TE gap above band 1 of a square photonic crystal of round holes, with plane group p4mm

Light in the plane of an infinite crystal obeys −∇·(∇H/ε) = (2πν)² H, for the field perpendicular to the plane, where ν is 1 over the vacuum wavelength. The cell is spanned by perpendicular vectors of length 1. With centres in fractional coordinates, ε = 1 in a disc of radius 0.41 centred at (1/2, 1/2); and ε = 16 elsewhere. Bound max ν₁(k) and min ν₂(k) over the Brillouin zone.

Bounds, including that on |k|, are rounded outwards (lower ones down, upper ones up). So are the percentages that bound gap/midgap, which come from the printed bounds on ν.

Wave vectors are listed in the reciprocal basis, so exp(2πi G·r) is periodic for integers G = (h, j), and |G|² = h² + j². The discs fill f = π×0.41² ≈ 0.5281 of the cell. So 1/ε has mean 0.5576 and Fourier coefficients (15/16) × f F S, where F = 2J₁(x)/x at x = 2π|G| × radius, and S is the mean of exp(−2πi G·r) over the centres. These are the first few, with each entry calculated from unrounded values:

G | G² | x | F | S | coefficient
(1, 0) | 1 | 2.58 | 0.371 | −1 | −0.1835
(1, 1) | 2 | 3.64 | 0.043 | 1 | 0.0210
(2, 0) | 4 | 5.15 | −0.132 | 1 | −0.0655
(2, 1) | 5 | 5.76 | −0.110 | −1 | 0.0544
(2, 2) | 8 | 7.29 | 0.022 | 1 | 0.0107
(3, 0) | 9 | 7.73 | 0.048 | −1 | −0.0240
(3, 1) | 10 | 8.15 | 0.062 | 1 | 0.0307

Write [g] for a function's matrix in the kept plane waves. Ritz's method, with [1/ε], gives upper bounds. By Cauchy–Schwarz, multiplication by a positive g is at least the operator that is [1/g]⁻¹ on those waves and 0 on the rest. Apply that to g = 1/ε − 1/c, with a constant c > 16. The omitted waves then decouple and see ε = c. So replacing [1/ε] by 1/c + [1/g]⁻¹ gives lower bounds, so long as each omitted wave has |k + G|² ≥ cν².

For example, at k = (1/2, 0) keep the two waves with |k + G|² = 0.25, the next having 1.25. The better standing wave puts 0.5281 − 0.1957 of its squared gradient in the discs, so ν₁² ≤ 0.25×(0.3324/1 + 0.6676/16), or ν₁ ≤ 0.306. For ν = 0.144, c ≈ 60.28, and the replacement's smaller eigenvalue is 1/c + 1/(0.3324×1.0169 + 0.6676×21.781) ≈ 0.08380, at least ν²/|k|² ≈ 0.08294. So ν₁ ≥ 0.144 there.

Symmetry and time reversal leave 1/8 of the zone, a triangle with corners Γ = (0, 0), X = (1/2, 0) and M = (1/2, 1/2). There |k| ≤ 0.708, so c = (least omitted |G| − 0.708)²/0.35², rounded down, serves up to ν = 0.35. The usual inverse rule, [ε]⁻¹, is the limit c → ∞, which has no such guarantee. Where a coarse search puts the edges:

waves | next G² | c | ν₁ at M | ν₂ at X | ν₂ by the inverse rule | time
21 | 8 | 36.7 | [0.225, 0.353] | [0.249, 0.329] | 0.260 | 6 ms
61 | 20 | 115 | [0.231, 0.270] | [0.259, 0.294] | 0.261 | 12 ms
193 | 64 | 434 | [0.232, 0.248] | [0.261, 0.278] | 0.262 | 69 ms
593 | 193 | 1419 | [0.2327, 0.2404] | [0.2621, 0.2714] | 0.262 | 0.8 s

With 593 waves, the symmetry points and corners have:

k | vacuum ν² | ν₁ | ν₂
Γ | 0, 1 (×4) | [0.000, 0.001] | [0.325, 0.334]
X | 1/4 (×2) | [0.161, 0.167] | [0.262, 0.272]
M | 1/2 (×4) | [0.232, 0.241] | [0.271, 0.282]

The quadratic form is convex in k. So on a triangle, the top Ritz value in the centre's lowest state is greatest at a corner, and bounds ν₁ from above. Five triangles give ν₁ ≤ 0.265:

corners | its ν there
Γ, X, (1/4, 1/4) | 0.174, 0.265, 0.184
(1/4, 1/4), X, (1/2, 1/4) | 0.219, 0.220, 0.226
(1/4, 1/4), (1/2, 1/4), (3/8, 3/8) | 0.185, 0.237, 0.224
(3/8, 3/8), (1/2, 1/4), (1/2, 3/8) | 0.233, 0.218, 0.236
(3/8, 3/8), (1/2, 3/8), M | 0.235, 0.236, 0.261

For ν₂, take the lower-bound form, replace it by its tangent in k at the centre, and add a large penalty, of rank one, on its own lowest state there. The least eigenvalue is then at most ν₂², and concave in k, so it's least at a corner. Five triangles give ν₂ ≥ 0.247:

corners | its ν there
Γ, (1/4, 0), (1/4, 1/4) | 0.313, 0.293, 0.275
(1/4, 0), (3/8, 1/8), (1/4, 1/4) | 0.293, 0.272, 0.284
(1/4, 0), X, (3/8, 1/8) | 0.292, 0.247, 0.274
(1/4, 1/4), X, (1/2, 1/4) | 0.280, 0.248, 0.259
(1/4, 1/4), (1/2, 1/4), M | 0.279, 0.259, 0.262

Now bisect the worst cell repeatedly, each half keeping its parent's bound if that is better.

triangles | max ν₁ ≤ | min ν₂ ≥ | gap/midgap ≥ | time
1 + 1 | 0.382 | 0.165 | not proved | 0.4 s
5 + 5 | 0.265 | 0.247 | not proved | 2.5 s
20 + 20 | 0.241 | 0.261 | 7.9% | 11 s
20 + 80 | 0.241 | 0.262 | 8.3% | 35 s

So 0.241 < ν < 0.262 has no TE mode. Conversely ν₁ ≥ 0.2327 at M and ν₂ ≤ 0.2714 at X, which encloses both edges and limits the ratio to 15.4%. Before rounding, the cutoff's uncertainty in those two levels makes up nearly all of the enclosures' combined width. Those two Ritz states hold 93% and 79% of their electric energy where ε = 16.

TM modes fill this gap: band 3 runs from below 0.232 at M to above 0.32 at X.

With 293 waves and other sizes:

radius | max ν₁ | min ν₂
0.35 | [0.204, 0.210] | [0.217, 0.228]
0.39 | [0.220, 0.230] | [0.245, 0.258]
0.43 | [0.248, 0.265] | [0.279, 0.296]
0.47 | [0.306, 0.360] | [0.323, 0.344]